Ground state of a quantum graph with one independent loop and six Dirichlet ends

The wires are AB, AC, AD, BE, BK, EF, EG, GH, GI, GJ, HK, JL, LM, HO, IO, IO, JO, KO, LO of length 1. On each, the Hamiltonian is −d²/dx². At an end marked O, ψ = 0. At the vertices A to M, ψ is continuous and its outgoing slopes add up to zero. Bound the lowest level λ₁.

Bounds are rounded outwards (lower ones down, upper ones up), and the tabulated energies are rounded up. Gaps come from the printed bounds.

The total length is 19, and cutting AB, AC, AD, EF or LM would isolate a part from O, so rearrangement onto an interval with one free end gives λ₁ ≥ π²/1444 ≥ 0.00683.

The torsion function w solves −w″ = 1. Its vertex values, named after the vertices, obey Σ(own − neighbour's)/ℓ = Σℓ/2, summed over a vertex's wires, of lengths ℓ:

6A − 2B − 2C − 2D = 3
−2A + 6B − 2E − 2K = 3
−2A + 2C = 1
−2A + 2D = 1
−2B + 6E − 2F − 2G = 3
−2E + 2F = 1
−E + 4G − H − I − J = 2
−2G + 6H − 2K = 3
−2G + 6I = 3
−2G + 6J − 2L = 3
−2B − 2H + 6K = 3
−2J + 6L − 2M = 3
−2L + 2M = 1

So (A, B, C, D, E, F, G, H, I, J, K, L, M) = (1367, 1022, 1436, 1436, 934, 1003, 570, 445, 259, 366, 558, 321, 390)/138.

wire | ℓ | w, with x from the first end | maximum | ∫w | ∫w²
AB | 1 | 1367/138 − 2x − x²/2 | 9.906 at A | 201/23 | 76.89
AC | 1 | 1367/138 + x − x²/2 | 10.4058 at C | 471/46 | 104.86
AD | 1 | 1367/138 + x − x²/2 | 10.4058 at D | 471/46 | 104.86
BE | 1 | 511/69 − 19x/138 − x²/2 | 7.406 at B | 7.17 | 51.45
BK | 1 | 511/69 − 395x/138 − x²/2 | 7.406 at B | 5.81 | 34.68
EF | 1 | 467/69 + x − x²/2 | 7.268 at F | 7.10 | 50.45
EG | 1 | 467/69 − 295x/138 − x²/2 | 6.768 at E | 5.53 | 31.19
GH | 1 | 95/23 − 28x/69 − x²/2 | 95/23 at G | 173/46 | 14.21
GI | 1 | 95/23 − 121x/69 − x²/2 | 95/23 at G | 71/23 | 9.95
GJ | 1 | 95/23 − 45x/46 − x²/2 | 95/23 at G | 3.47 | 12.26
HK | 1 | 445/138 + 91x/69 − x²/2 | 93/23 at K | 171/46 | 13.88
JL | 1 | 61/23 + 4x/23 − x²/2 | 2.667 at x = 4/23 | 2.57 | 6.63
LM | 1 | 107/46 + x − x²/2 | 65/23 at M | 2.66 | 7.09
HO | 1 | 445/138 − 188x/69 − x²/2 | 3.225 at H | 39/23 | 3.74
IO | 1 | 259/138 − 95x/69 − x²/2 | 1.877 at I | 47/46 | 1.34
IO | 1 | 259/138 − 95x/69 − x²/2 | 1.877 at I | 47/46 | 1.34
JO | 1 | 61/23 − 99x/46 − x²/2 | 61/23 at J | 1.41 | 2.57
KO | 1 | 93/23 − 163x/46 − x²/2 | 93/23 at K | 2.11 | 5.80
LO | 1 | 107/46 − 42x/23 − x²/2 | 107/46 at L | 1.25 | 2.01

For a positive function, the least value of −w″/w is a lower bound (Barta), so λ₁ ≥ 1/max w ≥ 0.09610. As a trial state, w gives λ₁ ≤ ∫w/∫w² ≈ 82.60/535.2, at most 0.1544.

Grounding one more vertex (ψ = 0 there) gives a lowest level of at most λ₂. The new torsion function peaks at 4.083 for A, 3 for B, 5.023 for C, 5.023 for D, 6.046 for E, 8.044 for F, 73/9 for G, 8.866 for H, 9.967 for I, 9.803 for J, 7.314 for K, 10.20 for L and 10.31 for M. With B grounded it has A = 5/2, C = 3, D = 3, E = 86/41, F = 213/82, G = 90/41, H = 129/82, I = 101/82, J = 77/41, K = 42/41, L = 159/82, M = 100/41 and peaks at C and at D, so Barta gives λ₂ ≥ 0.333.

With more digits, the energy of w is 82.6014/535.206 ≈ 0.15434, and its variance is 19/535.206 − 0.15434² ≈ 0.01168. Temple's bound is 0.15434 − 0.01168/(0.333 − 0.15434), so λ₁ ≥ 0.0889, no better than Barta's 0.09610. Each further step solves −v″ = w and replaces w by v. The table gives its energy and variance, and Temple's bound both with λ₂ ≥ 0.333 and with λ₂ ≥ 0.48, which an exact count of levels proves.

step | upper | variance | lower, with 0.333 | with 0.48 | smaller gap/upper | time so far
1 | 0.15434 | 0.01168 | 0.0889 | 0.1184 | 23% | <1 ms
2 | 0.1381 | 0.000451 | 0.1357 | 0.1367 | 1.0% | 3 ms
3 | 0.136955 | 3.274×10⁻⁵ | 0.136787 | 0.136859 | 0.070% | 5 ms
4 | 0.13686935 | 2.557×10⁻⁶ | 0.1368563 | 0.1368618 | 0.0055% | 8 ms